Rotating before bounding: the XYZ model on an open chain of three sites

Each site has a spin ½ with Pauli matrices X, Y, Z, and a string is a product of these. Enclose the lowest eigenvalue E₀ of
  (a) H = X₁X₂ + X₂X₃ + Y₁Y₂ + 2Y₂Y₃ + Z₁Z₂ + 2Z₂Z₃
  (b) H = −3X₁X₂ − 3X₂X₃ − 3Y₁Y₂ − 3Y₂Y₃ + Z₁Z₂ + Z₂Z₃
  (c) H = −2X₁X₂ − 2X₂X₃ − Y₁Y₂ − Y₂Y₃ + 2Z₁Z₂ + 2Z₂Z₃

Bounds, including intermediate ones, are rounded outwards (lower ones down, upper ones up). Percentages come from the rounded numbers as printed.

(a) A sum Σ aP of mutually anticommuting strings squares to Σ a², so it is at least −√(Σ a²). Splitting the terms into such groups,
  X₁X₂ + 2Z₂Z₃ ≥ −√(1 + 4) = −√5
  Z₁Z₂ + 2Y₂Y₃ ≥ −√(1 + 4) = −√5
  Y₁Y₂ + X₂X₃ ≥ −√(1 + 1) = −√2
and E₀ ≥ −√2 − 2√5 ≥ −5.8864.

A unitary U = exp(iθG/2) keeps the spectrum but changes this bound, so G and θ can be chosen to improve it. A string P that anticommutes with G becomes U†PU = cP + i·sPG, where c = cos θ and s = sin θ. G = Y₁X₂Z₃ with c = 0.6, s = −0.8 sends
  X₁X₂ → 0.6X₁X₂ + 0.8Z₁Z₃, X₂X₃ → 0.6X₂X₃ − 0.8Y₁Y₃, Y₁Y₂ → 0.6Y₁Y₂ − 0.8Z₂Z₃, 2Z₂Z₃ → 1.2Z₂Z₃ + 1.6Y₁Y₂
and gives H′ = 0.6X₁X₂ + 0.8Z₁Z₃ + 0.6X₂X₃ − 0.8Y₁Y₃ + 2.2Y₁Y₂ + 0.4Z₂Z₃ + 2Y₂Y₃ + Z₁Z₂.
G = Z₁Y₂X₃ with c = 0.6, s = −0.8 sends
  0.8Z₁Z₃ → 0.48Z₁Z₃ + 0.64Y₂Y₃, 0.6X₂X₃ → 0.36X₂X₃ + 0.48Z₁Z₂, 2.2Y₁Y₂ → 1.32Y₁Y₂ + 1.76X₁X₃, 2Y₂Y₃ → 1.2Y₂Y₃ − 1.6Z₁Z₃, Z₁Z₂ → 0.6Z₁Z₂ − 0.8X₂X₃
and gives H″ = 0.6X₁X₂ − 1.12Z₁Z₃ + 1.84Y₂Y₃ − 0.44X₂X₃ + 1.08Z₁Z₂ − 0.8Y₁Y₃ + 1.32Y₁Y₂ + 1.76X₁X₃ + 0.4Z₂Z₃.

Grouping again,
  0.6X₁X₂ + 0.4Z₂Z₃ − 0.8Y₁Y₃ ≥ −1.078
  1.08Z₁Z₂ + 1.76X₁X₃ + 1.84Y₂Y₃ ≥ −2.766
  1.32Y₁Y₂ − 0.44X₂X₃ − 1.12Z₁Z₃ ≥ −1.787
so E₀ ≥ −5.631.

For an upper bound, use the original H and take the state (unnormalized, with Z = 1 on ↑):
  2|↑↑↓⟩ − 3|↑↓↑⟩ + |↓↑↑⟩ on sites 1, 2 and 3, with ⟨X₁X₂⟩ = ⟨Y₁Y₂⟩ = ⟨Z₁Z₂⟩ = −3/7, ⟨X₂X₃⟩ = ⟨Y₂Y₃⟩ = ⟨Z₂Z₃⟩ = −6/7
This gives ⟨H⟩ = −3/7 − 6/7 − 3/7 + 2·(−6/7) − 3/7 + 2·(−6/7) = −39/7 ≤ −5.5714.

Hence −5.631 ≤ E₀ ≤ −5.5714, a gap of 1.1% of the trial energy's depth below the spectrum's mean (at 0). Numerically (uncertified) E₀ ≈ −5.5826, so the lower bound has 81% of the slack.

(b) Grouping the terms,
  −3X₁X₂ − 3Y₂Y₃ ≥ −√(9 + 9) = −3√2
  −3Y₁Y₂ − 3X₂X₃ ≥ −√(9 + 9) = −3√2
  Z₁Z₂ + Z₂Z₃ ≥ −2 (term by term)
and E₀ ≥ −2 − 6√2 ≥ −10.4853.

G = Y₁Z₂X₃ with c = 0.6, s = −0.8 sends
  −3X₂X₃ → −1.8X₂X₃ + 2.4Y₁Y₂, −3Y₁Y₂ → −1.8Y₁Y₂ − 2.4X₂X₃, Z₁Z₂ → 0.6Z₁Z₂ − 0.8X₁X₃, Z₂Z₃ → 0.6Z₂Z₃ + 0.8Y₁Y₃
and gives H′ = −3X₁X₂ − 4.2X₂X₃ + 0.6Y₁Y₂ − 3Y₂Y₃ + 0.6Z₁Z₂ − 0.8X₁X₃ + 0.6Z₂Z₃ + 0.8Y₁Y₃.

Grouping again,
  −3X₁X₂ − 3Y₂Y₃ ≥ −4.243
  0.6Z₁Z₂ − 4.2X₂X₃ + 0.8Y₁Y₃ ≥ −4.318
  0.6Y₁Y₂ − 0.8X₁X₃ + 0.6Z₂Z₃ ≥ −1.167
so E₀ ≥ −9.728.

For an upper bound, use the original H and take the state:
  3|↑↑↓⟩ + 5|↑↓↑⟩ − 2|↑↓↓⟩ + 3|↓↑↑⟩ − 3|↓↑↓⟩ − 2|↓↓↑⟩ on sites 1, 2 and 3, with ⟨X₁X₂⟩ = ⟨Y₁Y₂⟩ = ⟨X₂X₃⟩ = ⟨Y₂Y₃⟩ = 7/10, ⟨Z₁Z₂⟩ = ⟨Z₂Z₃⟩ = −17/30
This gives ⟨H⟩ = −3·(7/10) − 3·(7/10) − 3·(7/10) − 3·(7/10) − 17/30 − 17/30 = −143/15 ≤ −9.5333.

Hence −9.728 ≤ E₀ ≤ −9.5333, a gap of 2.0% of the trial energy's depth below the spectrum's mean (at 0). Numerically E₀ ≈ −9.5440, so the lower bound has 95% of the slack.

(c) Grouping the terms,
  −2X₁X₂ − Y₂Y₃ ≥ −√(4 + 1) = −√5
  2Z₁Z₂ − 2X₂X₃ ≥ −√(4 + 4) = −2√2
  −Y₁Y₂ + 2Z₂Z₃ ≥ −√(1 + 4) = −√5
and E₀ ≥ −2√2 − 2√5 ≥ −7.3006.

G = Z₁Y₂X₃ with c = 0.6, s = −0.8 sends
  −2X₂X₃ → −1.2X₂X₃ − 1.6Z₁Z₂, −Y₁Y₂ → −0.6Y₁Y₂ − 0.8X₁X₃, −Y₂Y₃ → −0.6Y₂Y₃ + 0.8Z₁Z₃, 2Z₁Z₂ → 1.2Z₁Z₂ − 1.6X₂X₃
and gives H′ = −2X₁X₂ − 2.8X₂X₃ − 0.4Z₁Z₂ − 0.6Y₁Y₂ − 0.8X₁X₃ − 0.6Y₂Y₃ + 0.8Z₁Z₃ + 2Z₂Z₃.

Grouping again,
  −2X₁X₂ + 2Z₂Z₃ ≥ −2.829
  −0.4Z₁Z₂ − 0.8X₁X₃ − 0.6Y₂Y₃ ≥ −1.078
  −0.6Y₁Y₂ − 2.8X₂X₃ + 0.8Z₁Z₃ ≥ −2.974
so E₀ ≥ −6.881.

For an upper bound, use the original H and start from the uniform mixture with X₁X₂ = 1, Z₁Z₂ = −1. Apply U in turn for
  G = X₁Y₂Z₃, c₁ = 4/5, s₁ = −3/5
  G = Z₁Y₂X₃, c₂ = 21/29, s₂ = 20/29
  G = X₁Z₂Y₃, c₃ = 40/41, s₃ = −9/41
Only products of the fixed strings have nonzero means in the starting state, so ⟨X₁X₂⟩ = c₁c₃ − s₁s₂s₃ = 20/29, ⟨X₂X₃⟩ = s₂ = 20/29, ⟨Y₁Y₂⟩ = c₁c₂ = 84/145, ⟨Y₂Y₃⟩ = −s₁s₂c₃ − c₁s₃ = 84/145, ⟨Z₁Z₂⟩ = −c₂c₃ = −840/1189, ⟨Z₂Z₃⟩ = s₁c₃ + c₁s₂s₃ = −840/1189. This gives ⟨H⟩ = −2·(20/29) − 2·(20/29) − 84/145 − 84/145 + 2·(−840/1189) + 2·(−840/1189) ≤ −6.7431.

Hence −6.881 ≤ E₀ ≤ −6.7431, a gap of 2.0% of the trial energy's depth below the spectrum's mean (at 0). Numerically E₀ ≈ −6.7446, so the lower bound has 99% of the slack.